Weighted clusters for the spin-1 Heisenberg model in a field on a 1/2-depleted face-centred cubic lattice, J = (0.5, 0.3, 1, 0.6), h = 1.5

Spins 1 sit on an infinite face-centred cubic lattice with 1/2 of its sites removed. Its 3D cell has four sites (A1 to A4), and A3(1,0,0) is A3 shifted by (1,0,0) cells. Each cell's ten bonds form four symmetry classes:
class 1, J₁ = 0.5: A1–A3, A1–A3(1,0,0), A2–A4, A2–A4(−1,0,0) (making chains)
class 2, J₂ = 0.3: A1–A4, A2–A3 (making dimers)
class 3, J₃ = 1: A1–A4(0,1,1), A2–A3(0,−1,0) (making dimers)
class 4, J₄ = 0.6: A1–A2, A3–A4(−1,0,0) (making dimers)
H = Σ J Sᵢ·Sⱼ − h Σ Sᶻᵢ counts each bond once, with h = 1.5 and ħ = 1. Bound the ground-state energy per site, e.

Bounds are rounded outwards (lower ones down, upper ones up). Unless stated otherwise, gaps and percentages come from the printed numbers.

Let c₁, c₂, c₃, c₄ be the means of ⟨S·S⟩ over each class and m that of ⟨Sᶻ⟩ over the sites. Then e = 0.5 c₁ + 0.15 c₂ + 0.5 c₃ + 0.3 c₄ − 1.5 m. Let each bond take the field (15/29)|J| from each end. One bond has S·S = −2, −1, 1 at total spin 0, 1, 2, and its lowest levels there are −1, −22/29, −1/58 in class 1; −0.6, −66/145, −3/290 in class 2; −2, −44/29, −1/29 in class 3; −1.2, −132/145, −3/145 in class 4. Term by term, e ≥ −1 − (1/2) × 0.6 − (1/2) × 2 − (1/2) × 1.2 = −2.9000.

Any state bounds e from above. These repeat a unit along the given cell vectors, perhaps with commuting or disjoint gates on top, so that interval arithmetic can evaluate them on the infinite lattice.
optimized unit | repeated by | e ≤
eight unentangled spins | (1,2,1) (1,0,0) (0,0,1) | −1.3663
eight spins with 20 commuting gates exp(−iθSᶻSᶻ), one a bond, in local axes | (1,2,1) (1,0,0) (0,0,1) | −1.5432
one 8-site cluster | (1,2,1) (1,0,0) (0,0,1) | −1.5135
two 8-site clusters joined by two 3-site and five 2-site gates | (2,0,0) (1,2,1) (0,0,1) | −1.5470

For Anderson's cluster bound, spread one cell's total couplings, 2 for c₁, 0.6 for c₂, 2 for c₃, 1.2 for c₄ and −6 for m, over the matching terms in a cluster, to make an operator W. Averaged over its symmetry copies, ⟨W⟩ = 4e in the ground state, so e ≥ λ/4 for its lowest eigenvalue λ. The weights can be tuned, and other terms added with weights that cancel over equivalent places, since neither changes that average. These are five of 36 clusters tried with tuned weights, each the best trade-off of bound and simplicity in its size range, except III, picked as a weaker contrast:
I, A1 with four of its five neighbours: A1, A2, A3, A3(1,0,0), A4(0,1,1)
II, A1 with its five neighbours: A1, A2, A3, A4, A3(1,0,0), A4(0,1,1)
III, a class-3 bond with four of its eight neighbours: A1, A4(0,1,1), A3(1,0,0), A2(0,1,1), A4, A1(0,1,1)
IV, A1 with its five neighbours and one further site: A1, A2, A3, A4, A3(1,0,0), A4(0,1,1), A2(1,1,0)
V, a class-4 bond with its six neighbours: A1, A2, A3, A4, A3(1,0,0), A4(−1,0,0), A3(0,−1,0), A4(0,1,1)

The table has certified lower bounds on e, with the number of free weights in brackets. The gap is from a row's best bound to the best trial state's energy, relative to that energy's magnitude, 1.5470.
cluster | sites | bonds by class | equal weights | tuned weights | added one- and two-site terms | added three-site terms | gap | seconds
I | 5 | 2+1+1+1 | −2.4062 | −1.7016 (5) | −1.6927 (18) | none free | 9.4% | 0.7
II | 6 | 3+2+1+2 | −2.1557 | −1.6910 (9) | −1.6739 (39) | −1.6692 (95) | 7.9% | 5
III | 6 | 2+2+1+2 | −2.0698 | −1.8888 (2) | −1.8776 (6) | none free | 21% | 1
IV | 7 | 3+2+2+2 | −1.9639 | −1.6766 (11) | −1.6577 (58) | −1.6486 (156) | 6.6% | 37
V | 8 | 4+2+2+3 | −2.0138 | −1.6725 (5) | −1.6598 (21) | not run | 7.3% | 5
On IV, tuned weights close 69% of the gap from −1.9639, added one- and two-site terms 4.5% and added three-site terms 2.2%. The 5 sites of I beat the 6 of III by 0.1849.

Number the sites of IV from 1 to 7. Each row's terms share its weight evenly.
for | terms | equal weight | mean in a ground state of that W | tuned weight
c₁ | 1–3 | 2/3 | −1.028 | 0.877
c₁ | 1–5 | 2/3 | −0.789 | 1.103
c₁ | 2–4 | 2/3 | −1.391 | 0.02
c₂ | 1–4 | 0.3 | 0.433 | 0.206
c₂ | 2–3 | 0.3 | 0.390 | 0.394
c₃ | 1–6 | 1 | −1.476 | 1.53
c₃ | 5–7 | 1 | −1.530 | 0.47
c₄ | 1–2 | 0.6 | −0.980 | 0.934
c₄ | 4–5 | 0.6 | −1.092 | 0.266
m | 1 | −6/7 | −0.464 | −2.797
m | 2 | −6/7 | 0.252 | −0.433
m | 3 | −6/7 | 0.913 | −0.393
m | 4 | −6/7 | 0.237 | −0.142
m | 5 | −6/7 | 0.080 | −1.063
m | 6 | −6/7 | 0.712 | −0.877
m | 7 | −6/7 | 0.271 | −0.295
Equal weights let m be −0.464 on site 1 but 0.913 on the equivalent site 3. Tuning gives these two terms the weights −2.8 and −0.39, and both means become 0.237 in a mixture of the tuned W's lowest states. For total Sᶻ = 0, 1, 2, 3, 4, W's lowest levels are −6.6966, −6.7065, −6.7065, −6.6559, −6.4745, and no other sector goes below the least of them. With these rounded weights, interval Cholesky factorization proves W ≥ −6.7065, so e ≥ −1.6767. The table's −1.6766 comes from a separate certificate, with the weights tuned to seven decimals.

That optimum still tells apart operators that the lattice makes equivalent. Added terms equalize the sets (a), (b) and (c) in turn, each the best of up to four tried, using eight of the 47 further free weights.
set | added terms | mean just before its turn | weight
(a) | (Sᶻ₁)² | 0.603 | 0.54
(a) | (Sᶻ₂)² | 0.520 | −0.13
(a) | (Sᶻ₃)² | 0.549 | 0
(a) | (Sᶻ₄)² | 0.471 | −0.04
(a) | (Sᶻ₅)² | 0.577 | −0.08
(a) | (Sᶻ₆)² | 0.526 | −0.21
(a) | (Sᶻ₇)² | 0.548 | −0.08
(b) | Sᶻ₁Sᶻ₄ | 0.098 | 0.13
(b) | Sᶻ₂Sᶻ₃ | −0.084 | −0.13
(c) | Sᶻ₁Sᶻ₇ | 0.181 | 0.09
(c) | Sᶻ₃Sᶻ₆ | 0.107 | −0.09
The 16 earlier weights are now 0.88, 1.09, 0.03, 0.21, 0.39, 1.54, 0.46, 0.91, 0.29, −2.91, −0.36, −0.34, −0.19, −1.02, −0.87, −0.31. With this rounding, W ≥ −6.6662, so e ≥ −1.6666, a gain of 0.0101. With unrounded weights, the three steps bring 49%, 43% and 8% of the gain. The table's −1.6577 comes from a separate certificate, with all 58 free weights tuned to seven decimals.

The best lower bound is the table's entry for IV with added three-site terms, whose certificate isn't printed. So −1.6486 ≤ e ≤ −1.5470, which is 0.1807 to 0.2823 below the unentangled state's −1.3663. Diagonalizing 8 sites with periods (1,1,0) (1,−1,0) (0,0,1) gives an uncertified −1.3439, which the upper bound rules out for the infinite lattice.
uncertified mean | optimum of cluster IV | best trial state | difference × coefficient in e
c₁ | −0.9674 | −0.8302 | 0.0686
c₂ | 0.7742 | 0.8395 | 0.0098
c₃ | −1.2811 | −1.2275 | 0.0268
c₄ | −1.0202 | −0.9362 | 0.0252
m | 0.2229 | 0.2422 | −0.0290
The last column adds up to 0.1014, which differs from cluster IV's gap of 0.1016 owing to rounding.

Retuning cluster IV, without added terms, at other values of h gives these bounds, beside some of its uncertified means:
h | e ≥ | m
0 | −1.5034 | 0.00
0.5 | −1.5228 | 0.08
1 | −1.5798 | 0.15
2 | −1.8133 | 0.31
2.5 | −1.9942 | 0.41
3.5 | −2.4847 | 0.57
Used as a trial state at another h, the original ground state has energy e + (−m)(h − 1.5), which can't be below that row's bound. Since e ≤ −1.5470, h = 2.5 gives m ≤ (−1.9942 + 1.5470)/(−1) ≤ 0.448 and h = 0 gives m ≥ (−1.5034 + 1.5470)/1.5 ≥ 0.029.